Ground-state bootstrap of a Kerr oscillator and one linear mode with two-photon driving

Bosonic modes a and b have, with no cut-off on the number of quanta,
  H = a†²a² + 2a†a + 0.25(a†² + a²) + b†b + (a†b + b†a).
Bound its lowest eigenvalue E₀ on both sides.

Bounds, including derived ones, are rounded outwards (lower ones down, upper ones up). Widths and growth factors come from the printed numbers.

Means are taken in a ground state, averaged over (a, b) → (−a, −b) and complex conjugation, so they are real. The equations of motion are
  [a, H] = 2a†a² + 0.5a† + 2a + b
  [b, H] = a + b
Stationarity, ⟨[O, H]⟩ = 0, gives
  O = a²: 4⟨a†a³⟩ + 6⟨a²⟩ + ⟨a†a⟩ + 2⟨ab⟩ + 0.5 = 0
  O = a†b: −2⟨a†b†a²⟩ + ⟨a†a⟩ − 0.5⟨ab⟩ − ⟨b†a⟩ − ⟨b†b⟩ = 0
  O = ab: 2⟨a†a²b⟩ + ⟨a²⟩ + 3⟨ab⟩ + 0.5⟨b†a⟩ + ⟨b²⟩ = 0
  O = b²: 2⟨ab⟩ + 2⟨b²⟩ = 0
No operator lowers the ground energy, so ⟨O†[H, O]⟩ ≥ 0:
  O = a: −2⟨a†²a²⟩ − 0.5⟨a²⟩ − 2⟨a†a⟩ − ⟨b†a⟩ ≥ 0
  O = a†: 2⟨a†²a²⟩ + 0.5⟨a²⟩ + 6⟨a†a⟩ + ⟨b†a⟩ + 2 ≥ 0
  O = b: −⟨b†a⟩ − ⟨b†b⟩ ≥ 0
  O = b†: ⟨b†a⟩ + ⟨b†b⟩ + 1 ≥ 0
  O = a†a: −⟨a²⟩ − ⟨b†a⟩ ≥ 0
  O = a†b: 2⟨a†²b†a²b⟩ − ⟨a†b†a²⟩ + 0.5⟨b†a²b⟩ + 5⟨a†b†ab⟩ + ⟨b†²ab⟩ − ⟨b†a⟩ + ⟨b†b⟩ ≥ 0

For a short certificate, H equals −0.0257 + Σ v†Gv, where the positive pivots of G's Gaussian elimination show that it is a sum of squares:
  v = (a², 1), G = [1, 0.102; 0.102, 0.010788], pivots ≈ 1.0, 3.8×10⁻⁴
    v†Gv = a†²a² + 0.102(a†² + a²) + 0.010788
  v = (b, b†, a, a†), G = [0.997418, 0, 1.005, 0.04983; 0, 0.002582, −0.04983, −0.005; 1.005, −0.04983, 1.98767, 0.148; 0.04983, −0.005, 0.148, 0.01233], pivots ≈ 1.0, 0.0026, 0.013, 3.2×10⁻⁵
    v†Gv = 0.148(a†² + a²) + 2a†a + (a†b + b†a) + b†b + 0.014912
So E₀ ≥ −0.0257.

By themselves, squares O†O with O above weight 2 add nothing, since their leading terms can't cancel. They count in the rows that impose both ⟨O†O⟩ ≥ 0 and ⟨O†[H, O]⟩ ≥ 0. The weights are 1 for a and 2 for b. The table has the least and greatest ⟨H⟩ that the constraints allow, for all O up to a weight, from exactly checked semidefinite duals. The width between them is relative to 0.0251, the best upper bound's gain over the best coherent state, whose energy is about 0.

constraints | free moments | lower | upper | width | seconds
squares only | 9 | −0.02525 | none | — | 0.02
both, weight 2 | 9 | −0.02525 | −0.02457 | 0.027 | 0.05
both, weight 3 | 20 | −0.0251416 | −0.025093 | 0.0019 | 0.3
both, weight 4 | 35 | −0.0251385056 | −0.0251384985 | 2.8×10⁻⁷ | 0.3

A trial state with 30 oscillator states a mode gives E₀ ≤ −0.0251385053. With constraints left out at weight 3, each bound's distance from the opposite end of the best interval, [−0.0251385056, −0.0251385053], grows by the factor in brackets:

restriction | lower | upper
O above weight 2 only annihilates | −0.02524 (×33) | −0.02458 (×12)
O above weight 2 has at most one creation operator | −0.0251476 (×2.9) | −0.02459 (×12)
no O above weight 2 mixes modes | −0.0251416 (×1.0) | −0.025093 (×1.0)
⟨O†[H, O]⟩ ≥ 0 only to weight 2, stationarity kept | −0.0251418 (×1.1) | −0.025059 (×1.7)
⟨O†O⟩ only to weight 2 | −0.02525 (×36) | −0.02496 (×3.9)

With ⟨H⟩ at most the trial state's energy, the constraints bound other means, beside uncertified values.

mean of | certified at weight 3 | an optimum with squares only
a†a | [0.01268, 0.01270] | 0.013
b†b | [0.005179, 0.005192] | 0.0054
a†²a² | [0.01025, 0.01027] | 0.010
a†² + a² | [−0.20224, −0.20219] | −0.20
a†b + b†a | [−0.01542, −0.01539] | −0.016
a†b† + ab | [0.10247, 0.10257] | 0.10

The vacuum gives E₀ ≤ 0. On the Fock states |0, 0⟩, |0, 2⟩, |1, 1⟩, |2, 0⟩,
  H = [0, 0, 0, 0.25√2; 0, 2, √2, 0; 0, √2, 3, √2; 0.25√2, 0, √2, 6],
and the vector (1, −0.03, 0.05, −0.07) gives E₀ ≤ −0.02473. The ratio ⟨a†²a²⟩/⟨a†a⟩² is in [63.55, 63.88], so the quanta are bunched. The variance of a + a† is in [0.8231, 0.8233], below the vacuum's 1.